A one-dimensional complex ABC with contact forces

The real line holds one particle A of mass 4 and charge −1, one particle B of mass 1 and charge −1 and one particle C of mass 1 and charge 6. H = Σpᵢ²/2mᵢ + Σgᵢⱼδ(xᵢ − xⱼ) over three pairs (ħ = 1), with the charges' products g(AB) = 1, g(AC) = −6 and g(BC) = −6. Is ABC stable, and where is the bottom E of its spectrum?

Decimal bounds, including those on the margin of stability, are rounded outwards (lower ones down, upper ones up). Percentages come from the printed bounds.

A pair of reduced mass μ has the cusp exp(−κ|x|), with κ = −μg: κ(AB) = −1 × 4/5 = −4/5, κ(AC) = 6 × 4/5 = 24/5 and κ(BC) = 6 × 1/2 = 3. So AC is bound at −½ × 24/5 × 6 = −72/5 and BC is bound at −½ × 3 × 6 = −9.

Hall–Post: the internal kinetic energy is the sum of the pairs' relative ones with weights (mᵢ + mⱼ)/6, and each weight divides that pair's energy. Dropping the AB repulsion leaves E ≥ −(72/5)/(5/6) − 9/(1/3) = −1107/25 = −44.2800.

Barta: E is at least the least Hψ/ψ of any positive ψ. The product ψ of the three cusps cancels every δ, and decays in each gap at the rate a = Σκ of the pairs spanning it. With vᵢ = −∂ᵢ ln ψ/mᵢ, the three orderings up to reflection have
ordering | a | v | Hψ/ψ = −Σ½mv² | probability
ABC | 4, 39/5 | −1, −19/5, 39/5 | −2 − 361/50 − 1521/50 = −991/25 | 11/70
ACB | 4, 11/5 | −1, 9/5, 11/5 | −2 − 81/50 − 121/50 = −151/25 | 39/70
BAC | 11/5, 39/5 | −11/5, −7/5, 39/5 | −121/50 − 98/25 − 1521/50 = −919/25 | 2/7
The least value, in ABC, proves E ≥ −991/25 = −39.6400. The probabilities go as 1/Πa, and averaging gives E ≤ −3517/175 ≤ −20.0971.

The v need not be a gradient. Squaring ∂ᵢ + mᵢvᵢ proves E ≥ −max Σ½mv² whenever the separation speeds of two neighbours, before and after their exchange, add up to at least −2g: −2 for AB, 12 for AC and 12 for BC. The optimum rounds to this, with v reversed and negated in mirror images.
ordering | v | Σ½mv²
ABC | −0.65, −3.38, 5.98 | 24.4374
ACB | −1.95, 2.57, 5.21 | 24.4795
BAC | −1.86, −1.13, 6.35 | 24.44485
In BAC, for instance, BA has 0.73 − 2.73 = −2 with ABC and AC has 7.48 + 4.52 = 12 with BCA. Hence E ≥ −24.4795.

For an upper bound, let the rate in a gap depend freely on the two groups that it separates: a = 5.4 for A–BC, 3.3 for B–AC and 7 for C–AB.
ordering | probability | v | Σ½mv² | contacts Σga
ABC | 0.2102 | −1.35, −1.6, 7 | 29.43 | 5.4 − 42 = −36.6
ACB | 0.4459 | −1.35, 2.1, 3.3 | 11.30 | −32.4 − 19.8 = −52.2
BAC | 0.3439 | −3.3, −0.925, 7 | 31.66 | 3.3 − 42 = −38.7
The unrounded entries give E ≤ −22.1687, and sums of 3, 8 and 24 such functions give −22.5203, −22.7889 and −22.8357 (0.47 s).

Against E ≤ −22.8357, relative gaps are 94% for Hall–Post, 74% for Barta and 7.1% for the unrounded v, whose bound is −24.4540 (5 ms). Dropping the AB repulsion lowers that to −26.243. Uncertified, the optimum's multipliers (and the trial state) give probability 0.323 (0.406) to ACB, 0.396 (0.372) to BAC and 0.281 (0.222) to ABC, while ⟨δ⟩ is 1.47 (2.10) for AB, 5.03 (4.89) for AC and 3.37 (3.07) for BC.

Thresholds are −72/5 for B + AC, −9 for A + BC and 0 for C + AB. So ABC is stable, by at least 8.4357 and at most 10.0540, against B + AC.